Ising model on the triangular lattice, with J₁, J₂, J₃, J₄ and J₆

The infinite triangular lattice consists of the integer points (x, y), with metric R² = x² + xy + y². Each site has a spin σ = ±1, and H = Σ J σᵢσⱼ, counting each pair once, with couplings labelled by symmetry class.

class | R² | example | pairs per site
1 | 1 | (0,0) to (1,0) | 3
2 | 3 | (0,0) to (1,1) | 3
3 | 4 | (0,0) to (2,0) | 3
4 | 7 | (0,0) to (2,1) | 6
6 | 12 | (0,0) to (2,2) | 3

Bound the ground-state energy per site, E₀, for (J₁, J₂, J₃, J₄, J₆) = (−12, 2, −3, 2, 1), (6, −3, −3, −1, 1), (4, 3, 1, −2, 1) and (−6, 1, 2, 2, −2).

With spatial averages C = ⟨σᵢσⱼ⟩, the energy per site is E = 3J₁C₁ + 3J₂C₂ + 3J₃C₃ + 6J₄C₄ + 3J₆C₆. An inequality that holds in every state of a small cluster can be averaged over all the cluster's symmetry images. That makes it a linear constraint on these moments in any configuration, periodic or not. Below, a, b, c, … are the values on a cluster's sites, in order, and brackets give the classes of their pairs. Each step adds a constraint that the last optimum violates, and minimizes E again. The steps were picked from a wider search, with the final certificate known.

For (−12, 2, −3, 2, 1), E = −36C₁ + 6C₂ − 9C₃ + 12C₄ + 3C₆. Term by term, E ≥ −66 at the moments (C₁, C₂, C₃, C₄, C₆) = (1, −1, 1, −1, −1).
On the triangle a (0,0), b (0,1), c (2,1) [ab in class 1; bc in 3; ac in 4], ⟨(a−b+c)²⟩ = 3 − 2C₁ − 2C₃ + 2C₄ ≥ 1, as the sum is odd, so L₁ = 1 − C₁ − C₃ + C₄ ≥ 0. It was −2 at the last optimum; now linear programming gives E ≥ −48 at (1, −1, −1, −1, −1).
On the triangle a (0,0), b (1,0), c (1,1) [ab, bc in 1; ac in 2], (a−b+c)² ≥ 1 gives L₂ = 1 − 2C₁ + C₂ ≥ 0. It was −2; now E ≥ −36 at (1, 1, −1, −1, −1).
On (0,0), (1,0), (2,1) [ab in 1; bc in 2; ac in 4], (a−b+c)² ≥ 1 gives L₃ = 1 − C₁ − C₂ + C₄ ≥ 0. It was −2; now E ≥ −30 at (1, 1, 1, 1, −1).
On (0,0), (1,0), (2,2) [ab in 1; bc in 4; ac in 6], (a−b+c)² ≥ 1 gives L₄ = 1 − C₁ − C₄ + C₆ ≥ 0. It was −2; now E ≥ −27 at (1/2, 0, 0, −1/2, −1).
On (2,−2), (−2,0), (0,2) [all pairs in class 6], (a+b+c)² ≥ 1 gives L₅ = 1 + 3C₆ ≥ 0. It was −2; now E ≥ −26 at (2/3, 1/3, 1/3, 0, −1/3).
The certificate is E + 26 = 9L₁ + (21/2)L₂ + (9/2)L₃ + (3/2)L₄ + (1/2)L₅, in which no term is negative. From above, a search of periodic cells suggests σ = −1 only where y ≡ 0, 1, 2, 3 mod 8 (8-site cell). Per cell 4 of 24, 8 of 24, 8 of 24, 24 of 48 and 16 of 24 pairs are antiparallel, which matches the optimum, so E₀ = −26.
Relative to the ordering energy (a uniformly random configuration’s energy minus this one’s), 26, the gap went 154%, 85%, 38%, 15%, 3.8%, 0, and dropping one constraint reopens it to 38% (L₁), 77% (L₂), 31% (L₃), 7.7% (L₄) or 3.8% (L₅). As C₁ = 2/3 − (1/4)L₂ − (1/4)L₃ − (1/4)L₄ + (1/12)L₅, any configuration within ε of E₀ has 2/3 − (1/6)ε ≤ C₁ ≤ 2/3 + (1/6)ε.

For (6, −3, −3, −1, 1), E = 18C₁ − 9C₂ − 9C₃ − 6C₄ + 3C₆. With L₁ to L₅, E ≥ −43 at (−1, 1, 1, 1, −1/3).
On (0,0), (2,0), (0,1) [ac in 1; bc in 2; ab in 3], (a−b+c)² ≥ 1 gives L₆ = 1 + C₁ − C₂ − C₃ ≥ 0. It was −2; now E ≥ −25 at (−1, 1, −1, 1, −1/3).
On (0,0), (1,0), (0,1) [all pairs in class 1], (a+b+c)² ≥ 1 gives L₇ = 1 + 3C₁ ≥ 0. It was −2; now E ≥ −19 at (−1/3, 1, −1/3, 1, −1/3).
On (0,0), (2,1), (1,2) [bc in 1; ab, ac in 4], (b+c−a)² ≥ 1 gives L₈ = 1 + C₁ − 2C₄ ≥ 0. It was −4/3; now E ≥ −15 at (−1/3, 1, −1/3, 1/3, −1/3).
On (0,0), (1,1), (2,2) [ab, bc in 2; ac in 6], (a−b+c)² ≥ 1 gives L₉ = 1 − 2C₂ + C₆ ≥ 0. It was −4/3, but (−1/3, 1/3, 1/3, 1/3, −1/3) still reaches −15.
On a (0,0), b (1,0), c (0,1), d (2,1), e (1,2) [ab, ac, bc, de in 1; bd, ce in 2; be, cd in 3; ad, ae in 4], ⟨(a+b+c−d−e)²⟩ = 5 + 8C₁ − 4C₂ − 4C₃ − 4C₄ ≥ 1, so L₁₀ = 1 + 2C₁ − C₂ − C₃ − C₄ ≥ 0. It was −2/3; now E ≥ −11 at (−1/3, 1/3, 1/3, −1/3, −1/3).
On a (0,0), b (2,0), c (1,1), d (0,2), e (2,2) [bc, cd in 1; ac, ce in 2; ab, ad, bd, be, de in 3; ae in 6], ⟨(b+c+d−a−e)²⟩ = 5 + 4C₁ − 4C₂ − 6C₃ + 2C₆ ≥ 1, so L₁₁ = 2 + 2C₁ − 2C₂ − 3C₃ + C₆ ≥ 0. It was −2/3; now E ≥ −31/3 at (−1/3, 1/3, 1/9, −1/9, −1/3).
The certificate is E + 31/3 = (1/2)L₅ + (4/3)L₇ + (1/2)L₉ + 6L₁₀ + L₁₁. Take σ = −1 only where x − y ≡ 0, 1, 3, 5, 8, 10 mod 12 (12-site cell). Per cell 24 of 36, 12 of 36, 16 of 36, 40 of 72 and 24 of 36 pairs are antiparallel, which matches the optimum, so E₀ = −31/3.
Relative to the ordering energy, 31/3, the gap went 316%, 142%, 84%, 45%, 45%, 6.5%, 0, and dropping one constraint reopens it to 9.7% (L₅), 26% (L₇), 6.5% (L₉), 32% (L₁₀) or 6.5% (L₁₁). For general couplings the multipliers are (J₂ − 2J₄ + 2J₆)/2 on L₅, (3J₁ + 2J₃ + 8J₄)/3 on L₇, (2J₃ + 2J₄ − 3J₂)/2 on L₉, −6J₄ on L₁₀ and 2J₄ − J₃ on L₁₁. Varying J₄ alone, the proof holds for −3/2 ≤ J₄ ≤ −1/2. Below −3/2 the structure is beaten by σ = −1 only where x − y ≡ 0, 1 mod 4 (4-site cell), with moments (−1/3, 1/3, −1/3, 1/3, −1/3).

For (4, 3, 1, −2, 1), E = 12C₁ + 9C₂ + 3C₃ − 12C₄ + 3C₆. With L₁ to L₁₁, E ≥ −21 at (−1/3, −1, −1, 1/3, −1/3).
On (1,0), (3,1), (0,2) [ac in 2; ab, bc in 4], (a−b+c)² ≥ 1 gives L₁₂ = 1 + C₂ − 2C₄ ≥ 0. It was −2/3; now E ≥ −17 at (−1/3, −1, −1, 0, −1/3).
On (0,0), (2,0), (0,2) [all pairs in class 3], (a+b+c)² ≥ 1 gives L₁₃ = 1 + 3C₃ ≥ 0. It was −2; now E ≥ −15 at (−1/3, −1, −1/3, 0, −1/3).
On (2,0), (0,1), (1,2) [all pairs in class 2], (a+b+c)² ≥ 1 gives L₁₄ = 1 + 3C₂ ≥ 0. It was −2; now E ≥ −13 at (−1/3, −1/3, −1/3, 1/3, −1/3).
On the centred hexagon a (1,0), b (2,0), c (0,1), d (1,1), e (2,1), f (0,2), g (1,2) [ab, ac, ad, bd, be, cd, cf, de, df, dg, eg, fg in 1; ae, af, bc, bg, cg, ef in 2; ag, bf, ce in 3], ⟨(a+b+c+d+e+f+g)²⟩ = 7 + 24C₁ + 12C₂ + 6C₃ ≥ 1, so L₁₅ = 1 + 4C₁ + 2C₂ + C₃ ≥ 0. It was −4/3; now E ≥ −29/3 at (−1/9, −1/9, −1/3, 4/9, −1/3).
On (1,−2), (3,0), (0,1) [ac, bc in 4; ab in 6], (a+b−c)² ≥ 1 gives L₁₆ = 1 − 2C₄ + C₆ ≥ 0. It was −2/9; now E ≥ −9 at (−3/13, −3/13, 5/13, 5/13, −3/13).
The certificate is E + 9 = 3L₁₂ + 3L₁₅ + 3L₁₆. Take σ = +1 only where 2x − y ≡ 0, 1, 2 mod 7 (7-site √7×√7 cell). Per cell 12 of 21, 12 of 21, 12 of 21, 12 of 42 and 12 of 21 pairs are antiparallel, and the moments are (−1/7, −1/7, −1/7, 3/7, −1/7), so E₀ = −9.
Relative to the ordering energy, 9, the gap went 133%, 89%, 67%, 44%, 7.4%, 0, and dropping one constraint reopens it to 11% (L₁₂), 44% (L₁₅) or 7.4% (L₁₆). The simpler choice of σ = −1 only where x − y ≡ 0, 1 mod 4 (4-site cell) has moments (−1/3, 1/3, −1/3, 1/3, −1/3), so the certificate's nonzero term is L₁₂ = 2/3, and it lies 3·(2/3) = 2 above the lower bound.

For (−6, 1, 2, 2, −2), E = −18C₁ + 3C₂ + 6C₃ + 12C₄ − 6C₆. With L₁ to L₁₆, E ≥ −27 at (1/3, −1/3, −1/3, −1, 1).
On the sites of L₄, (b+c−a)² ≥ 1 gives L₁₇ = 1 − C₁ + C₄ − C₆ ≥ 0. It was −4/3; now E ≥ −19 at (1/3, −1/3, −1/3, −1, −1/3).
On (3,0), (0,1), (1,3) [all pairs in class 4], (a+b+c)² ≥ 1 gives L₁₈ = 1 + 3C₄ ≥ 0. It was −2; now E ≥ −49/3 at (5/9, 1/9, −1/3, −1/3, 1/9).
On (0,0), (1,0), (2,0) [ab, bc in 1; ac in 3], (a−b+c)² ≥ 1 gives L₁₉ = 1 − 2C₁ + C₃ ≥ 0. It was −4/9; now E ≥ −15 at (1/3, −1/3, −1/3, −1/3, 1/3).
On a (0,0), b (1,0), c (2,0), d (0,1), e (1,1), f (0,2), g (2,2), add these lines, whose means follow the arrows:
  −(ab + ad + be + ce + de + ef) → −6C₁
  ae + bf + cd − eg → 2C₂
  cf + cg + fg → 3C₃
  bg + dg → 2C₄
  −ag → −C₆
Over 2⁷ states the least sum is −4, so L₂₀ = 4 − 6C₁ + 2C₂ + 3C₃ + 2C₄ − C₆ ≥ 0. It was −2/3; now E ≥ −71/5 at (7/15, −1/15, −1/15, −1/3, 1/5).
On a (0,0), b (1,0), c (0,1), d (1,1), e (2,2) [ab, ac, bc, bd, cd in 1; ad, de in 2; be, ce in 4; ae in 6], ⟨(b+c+e−a−d)²⟩ = 5 − 6C₁ + 4C₄ − 2C₆ ≥ 1, so L₂₁ = 2 − 3C₁ + 2C₄ − C₆ ≥ 0. It was −4/15; now E ≥ −14 at (1/3, 0, −1/3, −1/3, 1/3).
The certificate is E + 14 = (1/2)L₁₃ + (9/4)L₁₇ + (3/4)L₁₈ + (3/2)L₂₀ + (9/4)L₂₁. Take σ = −1 only where x − y ≡ 0, 1, 2, 3 mod 8 (8-site cell). Per cell 8 of 24, 12 of 24, 16 of 24, 32 of 48 and 8 of 24 pairs are antiparallel, which matches the optimum, so E₀ = −14.
Relative to the ordering energy, 14, the gap went 93%, 36%, 17%, 7.1%, 1.4%, 0, and dropping one constraint reopens it to 7.1% (L₁₇), 7.1% (L₁₈), 7.1% (L₂₀) or 1.4% (L₂₁). Dropping just L₁₃ costs nothing. For general couplings the multipliers are (2J₃ − 3J₂)/2 on L₁₃, (6J₁ + 9J₂ − 18J₆)/4 on L₁₇, (2J₁ + 3J₂ + 8J₄ + 2J₆)/4 on L₁₈, 3J₂/2 on L₂₀ and (6J₆ − 6J₁ − 15J₂)/4 on L₂₁. Varying J₄ alone, the proof holds for J₄ ≥ 13/8.

The searches whose results were kept took 1 s.